Consistent marginals for the spin-1 Kitaev–Heisenberg bond-alternating chain with a staggered field along z

Each cell n ∈ ℤ has spins aₙ and bₙ of length 1 (ħ = 1), and

H = Σₙ [aₙ·bₙ + 2 (aˣₙbˣₙ + bᶻₙaᶻₙ₊₁) − 0.5 (bₙ·aₙ₊₁ + bᶻₙ) + 0.5 aᶻₙ].

Bound the ground-state energy per cell, e, by requiring a cluster's density matrix to look translation invariant.

Gaps and percentages come from the printed, rounded numbers, unless stated otherwise.

On the consecutive sites a₁, b₁, a₂, sharing each term equally among its copies gives

K = a₁·b₁ + 2 (aˣ₁bˣ₁ + bᶻ₁aᶻ₂) − (1/2) (b₁·a₂ + bᶻ₁) + (1/4) (aᶻ₁ + aᶻ₂),

whose translates add up to H. The sectors of K begin at −4.8024 for even parity of the number of steps down from all spins up and −4.222 for odd. So e ≥ −4.803 (bounds are verified and rounded outwards). Averaged over translations, the true state has the same reduced density matrix (marginal) on a₁ and a₂, and minimizing ⟨K⟩ under that condition raises the bound to −4.591. To see what matters, each row below requires one more operator to have the same mean on all its copies in the cluster. Each was picked for its gain and simplicity, from up to 13 tried at that step.

operator | copies' means in the previous optimal density matrix | e ≥ | part of the full gain so far
aᶻₙ | −0.64, −0.95 | −4.618 | 87%
(aᶻₙ)² | 0.78, 0.88 | −4.592 | 99.5%

The multipliers of these conditions add terms that cancel between translates. Rounded, they give the certificate

K′ = a₁·b₁ + 2 aˣ₁bˣ₁ − 0.5 b₁·a₂ + 2 bᶻ₁aᶻ₂ + 0.95 aᶻ₁ − 0.45 aᶻ₂ − 0.5 bᶻ₁ − 0.5 (aᶻ₁)² + 0.5 (aᶻ₂)².

The sectors of K′ begin at −4.594 for even parity and −4.573 for odd. So e ≥ −4.594. The last row's −4.592 uses the multipliers before rounding, and the full −4.591 uses all the conditions, in separate certificates.

On a₁…b₂, equal shares give −4.5231, and equal marginals on a₁b₁ and a₂b₂ give −4.4952.

operator | copies' means in the previous optimal density matrix | e ≥ | part of the full gain so far | lost if only this row is dropped (from unrounded values)
(aˣₙ)² | 0.738, 0.699 | −4.5207 | 9% | 51%
aᶻₙ | −0.699, −0.645 | −4.5150 | 29% | 8%
aₙ·bₙ | −1.624, −1.560 | −4.5019 | 76% | under 0.1%
aʸₙbʸₙ | −0.351, −0.340 | −4.5002 | 82% | 0.6%
(bᶻₙ)² | 0.774, 0.760 | −4.4992 | 86% | 2%
(aˣₙ)²bᶻₙ | 0.384, 0.410 | −4.4966 | 95% | 13%
(bˣₙ)² | 0.704, 0.711 | −4.4956 | 99% | 3%

Rounded, the multipliers of these conditions give

K″ = 0.5 a₁·b₁ + 0.5 a₂·b₂ + aˣ₁bˣ₁ + aˣ₂bˣ₂ − 0.5 b₁·a₂ + 2 bᶻ₁aᶻ₂ − 0.2 aᶻ₁ + 0.7 aᶻ₂ − 0.25 bᶻ₁ − 0.25 bᶻ₂ + 0.9 (aˣ₁)² − 0.9 (aˣ₂)² − 0.3 aʸ₁bʸ₁ + 0.3 aʸ₂bʸ₂ + 0.2 (bᶻ₁)² − 0.2 (bᶻ₂)² − 0.4 (aˣ₁)²bᶻ₁ + 0.4 (aˣ₂)²bᶻ₂ − 0.3 (bˣ₁)² + 0.3 (bˣ₂)².

The sectors of K″ begin at −4.4970 for even parity and −4.364 for odd. So e ≥ −4.4970. The last row's −4.4956 uses the multipliers before rounding, and the full −4.4952 uses all the conditions, in separate certificates.

Matrix-product states of bond dimension χ give e ≤ −4.343 (χ = 2), −4.428 (χ = 4) and −4.429 (χ = 8 to 32). The best product state found has −3.750, so the correlation energy is about 0.679. The table's three lower bounds impose no condition, equal means for the terms of H, and equal marginals. The gap from the third to −4.429 is given relative to the correlation energy.

best cluster tried of each length | states | no condition | terms of H | marginals | gap | time
a₁b₁a₂ | 27 | −4.803 | −4.618 | −4.591 | 24% | 0.03 s
a₁…b₂ | 81 | −4.5231 | −4.5203 | −4.4952 | 9.7% | 0.05 s
a₁…a₃ | 243 | −4.648 | −4.461 | −4.447 | 2.7% | 0.4 s

Hence −4.447 ≤ e ≤ −4.429. The lower bound comes from the marginals on a₁…a₃, by a separate certificate that is not printed. On a₁…a₃, operators outside H close 44% of the gap left at −4.461.

uncertified mean | optimum on 3 spins | on 5 | trial state
aₙ·bₙ | −1.527 | −1.587 | −1.601
aˣₙbˣₙ | −0.554 | −0.524 | −0.501
bₙ·aₙ₊₁ | 0.126 | −0.173 | −0.276
bᶻₙaᶻₙ₊₁ | −0.614 | −0.589 | −0.608
aᶻₙ | −0.715 | −0.721 | −0.748
bᶻₙ | 0.617 | 0.719 | 0.748
(aᶻₙ)² | 0.794 | 0.788 | 0.802

The optimum has entropy 0.39 bits on a₁b₁a₂ but 0.88 on a₁, a drop that no translation-invariant state can have. On a₁…a₃ the drop is 0.31 bits.

With coefficient g on O = −aᶻₙ + bᶻₙ, equal marginals within a₁…a₃ and freshly optimized trial states with χ ≤ 16 give:

g | e ≥ | e ≤ | product state | gap | ⟨O⟩ at the optimum | in the trial state
−0.25 | −4.132 | −4.090 | −3.563 | 8.0% | 1.016 | 1.154
−0.5 | −4.447 | −4.429 | −3.750 | 2.7% | 1.439 | 1.496
−0.75 | −4.8312 | −4.8232 | −4.0625 | 1.1% | 1.613 | 1.635
−1 | −5.2470 | −5.2427 | −4.5000 | 0.58% | 1.705 | 1.715
−1.5 | −6.1271 | −6.1253 | −5.5000 | 0.29% | 1.803 | 1.806